The first gap of a non-separable two-dimensional optical lattice, without searching the zone

An atom in the infinite continuum has H = −(∂x² + ∂y²) + V, of period 2π in each coordinate, with

V = −0.5 C₁ − 0.4 C₂ − 0.2 C₃
C₁ = cos x
C₂ = cos y
C₃ = cos x cos y

All quantities are dimensionless, and Eₙ(k) is the nth Bloch level. Bound Δ = min E₂(k) − max E₁(k).

Bounds are rounded outwards (lower ones down, upper ones up). Percentages and bounds on Δ come from the printed numbers.

First compare with separable potentials. For factors in [−1, 1], a product falls short of 1 by at most the sum of their shortfalls, and is at most the mean of their squares. Both bounds are exact at the origin:

−1 + cos x + cos y ≤ C₃ ≤ 1/2 + (1/4) cos 2x + (1/4) cos 2y
V ≥ V₋ = −0.1 − 0.5 cos x − 0.05 cos 2x − 0.4 cos y − 0.05 cos 2y
V ≤ V₊ = 0.2 − 0.7 cos x − 0.6 cos y

Their bands are sums of one-dimensional bands, whose edges are periodic or antiperiodic levels. Leaving out the constants:

axis | V₋: band 1 starts above | V₋: band 2 starts above | V₊: band 1 ends below
x | −0.118 | 0.470 | −0.151
y | −0.078 | 0.432 | −0.088

So E₁ ≤ 0.2 − 0.151 − 0.088 = −0.039 and, exciting along y, E₂ ≥ −0.1 − 0.118 + 0.432 = 0.214. That proves Δ ≥ 0.253.

Next put walls at x, y = ±π. Every Bloch state is allowed by free (Neumann) walls, and every state within hard (Dirichlet) walls obeys any Bloch condition. So at all k, E₂ is at least the second free level N₂, and E₁ at most the first hard level D₁. The box's states separate by parity. Term by term, V ≥ v = −(0.5×1 + 0.4×1 + 0.2×1) = −1.1.

The factor cosⁿ(x/2) vanishes on the walls, and has ⟨−∂x²⟩ = n²/(8n − 4) and ⟨cos hx⟩ = n!²/[(n − h)!(n + h)!]. The product with n = 2 and 2 has kinetic energy 1/3 + 1/3, and ⟨C₁⟩ = 2/3, ⟨C₂⟩ = 2/3 and ⟨C₃⟩ = 4/9. So D₁ ≤ −0.022.

N₂ is the least of the second all-even free level and the other parities' lowest ones. To see how one is bounded, take the lowest that is odd only in y.

function | kinetic energy t | mean square
f₁ = sin(y/2) | 0.25 | 1/2
f₂ = cos x sin(y/2) | 1.25 | 1/4
f₃ = sin(3y/2) | 2.25 | 1/2
f₄ = cos x sin(3y/2) | 3.25 | 1/4
f₅ = cos 2x sin(y/2) | 4.25 | 1/4
f₆ = cos 2x sin(3y/2) | 6.25 | 1/4

C₁f₁ = f₂
C₂f₁ = −(1/2) f₁ + (1/2) f₃
C₃f₁ = −(1/2) f₂ + (1/2) f₄
Vf₁ = 0.2 f₁ − 0.4 f₂ − 0.2 f₃ − 0.1 f₄
C₁f₂ = (1/2) f₁ + (1/2) f₅
C₂f₂ = −(1/2) f₂ + (1/2) f₄
C₃f₂ = −(1/4) f₁ + (1/4) f₃ − (1/4) f₅ + (1/4) f₆
Vf₂ = −0.2 f₁ + 0.2 f₂ − 0.05 f₃ − 0.2 f₄ − 0.2 f₅ − 0.05 f₆

Orthogonal to f₁ and f₂, H ≥ t + v ≥ 2.25 − 1.1 = 1.15. So E = 0.31 is a lower bound if the Schur complement of H − E on f₁ and f₂ is nonnegative. Each other function lowers that by at most the product of its couplings over t + v − E, which leaves 1/2 × [[a, b], [b, c]], with
a = 0.14 − 0.04/0.84 − 0.005/1.84 ≥ 0.089
c = 0.57 − 0.0025/0.84 − 0.02/1.84 − 0.02/2.84 − 0.00125/4.84 ≥ 0.548
|b| = |−0.2 − 0.01/0.84 − 0.01/1.84| ≤ 0.218
As a > 0 and ac ≥ b², this level is at least 0.31. That is above the 0.214 from V₋.

In large bases of sines and cosines, Ritz's method and a Schur complement, with V ≥ −1.1 on the omitted functions, give:

walls | first function | its energy | lowest level | second level
free | 1 | 0 | [−0.225, −0.224] | [0.924, 0.925]
free | sin(y/2) | 0.45 | [0.34203, 0.34204] | –
free | sin(x/2) | 0.5 | [0.410, 0.411] | –
free | sin(x/2) sin(y/2) | 0.9 | [0.862, 0.863] | –
hard | cos(x/2) cos(y/2) | 0 | [−0.06914, −0.06913] | –

So N₂ ≥ 0.34203, from the sin(y/2) level, D₁ ≤ −0.06913, and Δ ≥ 0.41116. Conversely, E₂ ≤ 0.34204 at k = (0, 1/2) and E₁ ≥ −0.06914 at (1/2, 1/2), so Δ ≤ 0.41118. Reflected in the walls, a box's states are Bloch states, and here the walls lose nothing within the precision. Smaller bases, with at least one function for each level, fall short of that upper bound on Δ as follows.

kinetic energy up to | free functions | N₂ ≥ | D₁ ≤ | Δ ≥ | relative shortfall | time
1 | 6 | −0.04 | 0.01 | −0.05 | 112% | 57 ms
2.5 | 13 | 0.3363 | −0.0664 | 0.4027 | 2.1% | 69 ms
5 | 22 | 0.34196 | −0.06871 | 0.41067 | 0.12% | 17 ms
10 | 39 | 0.34203 | −0.06913 | 0.41116 | 0.0049% | 36 ms

Moving one pair of walls to 0 and 2π gives N₂ ≥ −0.152 and D₁ ≤ 0.535 for x; N₂ ≥ −0.137 and D₁ ≤ 0.444 for y. Each of these fails to separate the bands.